Local energies for Rydberg atoms with blockade on a strip of three triangles

The bonds ⟨ij⟩ are 1–2, 1–3, 2–3, 2–4, 3–4, 3–5, 4–5. Each atom is 0 or 1 (excited, at energy δ), and bonded atoms are never both excited. Each allowed flip has amplitude −g. Enclose the lowest eigenvalue E₀ for
  (a) g = 2; δ = −3
  (b) g = 2 on site 3 and 1 elsewhere; δ = −1 on site 3, −4 on sites 1, 5 and −3 elsewhere
  (c) g = 1; δ = 2

Bounds are rounded outwards (lower ones down, upper ones up). Percentages come from the rounded numbers as printed.

(a) No off-diagonal element is positive, so by Perron–Frobenius some ground state is nonnegative and has every symmetry. Up to the site permutation (1 5)(2 4), the amplitudes (with their weights) are ψ₁ on 00000 (1), ψ₂ on 10000 (2), ψ₃ on 01000 (2), ψ₄ on 00100 (1), ψ₅ on 10010 (2), ψ₆ on 10001 (1). The weight w counts the configurations that share an amplitude. H is symmetric for the squared norm Σ wψ², and ⟨H⟩ = Σ wψ(Hψ)/Σ wψ². On the amplitudes, H acts as
  (Hψ)₁ = −4ψ₂ − 4ψ₃ − 2ψ₄
  (Hψ)₂ = −2ψ₁ − 3ψ₂ − 2ψ₅ − 2ψ₆
  (Hψ)₃ = −2ψ₁ − 3ψ₃ − 2ψ₅
  (Hψ)₄ = −2ψ₁ − 3ψ₄
  (Hψ)₅ = −2ψ₂ − 2ψ₃ − 6ψ₅
  (Hψ)₆ = −4ψ₂ − 6ψ₆
The row sums are −10, −9, −7, −5, −10, −10, so E₀ ≥ −10 (Gershgorin).

For any positive ψ, the lowest level is a weighted average of the entry-by-entry ratios Hψ/ψ, as the overlap of ψ with that nonnegative ground state shows. So the least ratio is a lower bound (Barta), while ⟨H⟩ is an upper bound. ψ = (4, 5, 3, 2, 5, 6) gives Hψ = (−36, −45, −27, −14, −46, −56), with ratios of about −9, −9, −9, −7, −9.2, −9.33. The least gives E₀ ≥ −28/3 ≥ −9.3334, and ⟨H⟩ = (−144 − 450 − 162 − 28 − 460 − 336)/(16 + 50 + 18 + 4 + 50 + 36) = −790/87 ≤ −9.0804.

ψ = (9, 12, 7, 3, 12, 16) gives Hψ = (−82, −110, −63, −27, −110, −144), with ratios of about −9.11, −9.17, −9, −9, −9.17, −9. The least gives E₀ ≥ −55/6 ≥ −9.1667, and ⟨H⟩ = (−738 − 2640 − 882 − 81 − 2640 − 2304)/(81 + 288 + 98 + 9 + 288 + 256) = −619/68 ≤ −9.1029.

ψ = (52, 69, 40, 18, 70, 89) gives Hψ = (−472, −629, −364, −158, −638, −810), with ratios of about −9.08, −9.12, −9.1, −8.78, −9.11, −9.10. The least gives E₀ ≥ −629/69 ≥ −9.1160, and ⟨H⟩ = (−24544 − 86802 − 29120 − 2844 − 89320 − 72090)/(2704 + 9522 + 3200 + 324 + 9800 + 7921) ≤ −9.1040.

Hence −9.1160 ≤ E₀ ≤ −9.1040, a gap of 0.39% of the trial energy's depth below the best unsymmetrized configuration (at −6). Numerically (uncertified) E₀ ≈ −9.1042, so the lower bound has 98% of the slack.

(b) Now
  (Hψ)₁ = −2ψ₂ − 2ψ₃ − 2ψ₄
  (Hψ)₂ = −ψ₁ − 4ψ₂ − ψ₅ − ψ₆
  (Hψ)₃ = −ψ₁ − 3ψ₃ − ψ₅
  (Hψ)₄ = −2ψ₁ − ψ₄
  (Hψ)₅ = −ψ₂ − ψ₃ − 7ψ₅
  (Hψ)₆ = −2ψ₂ − 8ψ₆
The row sums are −6, −7, −5, −3, −9, −10, so E₀ ≥ −10.

ψ = (1, 2, 1, 1, 2, 6) gives Hψ = (−8, −17, −6, −3, −17, −52), with ratios of about −8, −8.5, −6, −3, −8.5, −8.67. The least gives E₀ ≥ −26/3 ≥ −8.6667, and ⟨H⟩ = (−8 − 68 − 12 − 3 − 68 − 312)/(1 + 8 + 2 + 1 + 8 + 36) = −471/56 ≤ −8.4107.

ψ = (7, 23, 5, 2, 18, 80) gives Hψ = (−60, −197, −40, −16, −154, −686), with ratios of about −8.57, −8.57, −8, −8, −8.56, −8.575. The least gives E₀ ≥ −8.575, and ⟨H⟩ = (−420 − 9062 − 400 − 32 − 5544 − 54880)/(49 + 1058 + 50 + 4 + 648 + 6400) ≤ −8.5684.

Hence −8.575 ≤ E₀ ≤ −8.5684, a gap of 1.2% of the trial energy's depth below the best unsymmetrized configuration (at −8). Numerically E₀ ≈ −8.56896, so the lower bound has 92% of the slack.

(c) Now
  (Hψ)₁ = −2ψ₂ − 2ψ₃ − ψ₄
  (Hψ)₂ = −ψ₁ + 2ψ₂ − ψ₅ − ψ₆
  (Hψ)₃ = −ψ₁ + 2ψ₃ − ψ₅
  (Hψ)₄ = −ψ₁ + 2ψ₄
  (Hψ)₅ = −ψ₂ − ψ₃ + 4ψ₅
  (Hψ)₆ = −2ψ₂ + 4ψ₆
The row sums are −5, −1, 0, 1, 2, 2, so E₀ ≥ −5.

ψ = (5, 2, 2, 2, 1, 1) gives Hψ = (−10, −3, −2, −1, 0, 0), with ratios −2, −1.5, −1, −0.5, 0, 0. The least gives E₀ ≥ −2, and ⟨H⟩ = (−50 − 12 − 8 − 2)/(25 + 8 + 8 + 4 + 2 + 1) = −3/2 = −1.5.

ψ = (19, 7, 6, 6, 3, 3) gives Hψ = (−32, −11, −10, −7, −1, −2), with ratios of about −1.68, −1.57, −1.67, −1.17, −0.33, −0.67. The least gives E₀ ≥ −32/19 ≥ −1.6843, and ⟨H⟩ = (−608 − 154 − 120 − 42 − 6 − 6)/(361 + 98 + 72 + 36 + 18 + 9) = −52/33 ≤ −1.5757.

ψ = (86, 30, 27, 24, 11, 11) gives Hψ = (−138, −48, −43, −38, −13, −16), with ratios of about −1.60, −1.6, −1.59, −1.58, −1.18, −1.45. The least gives E₀ ≥ −69/43 ≥ −1.6047, and ⟨H⟩ = (−11868 − 2880 − 2322 − 912 − 286 − 176)/(7396 + 1800 + 1458 + 576 + 242 + 121) ≤ −1.5909.

Hence −1.6047 ≤ E₀ ≤ −1.5909, a gap of 0.87% of the trial energy's depth below the best unsymmetrized configuration (at 0). Numerically E₀ ≈ −1.5917, so the lower bound has 94% of the slack.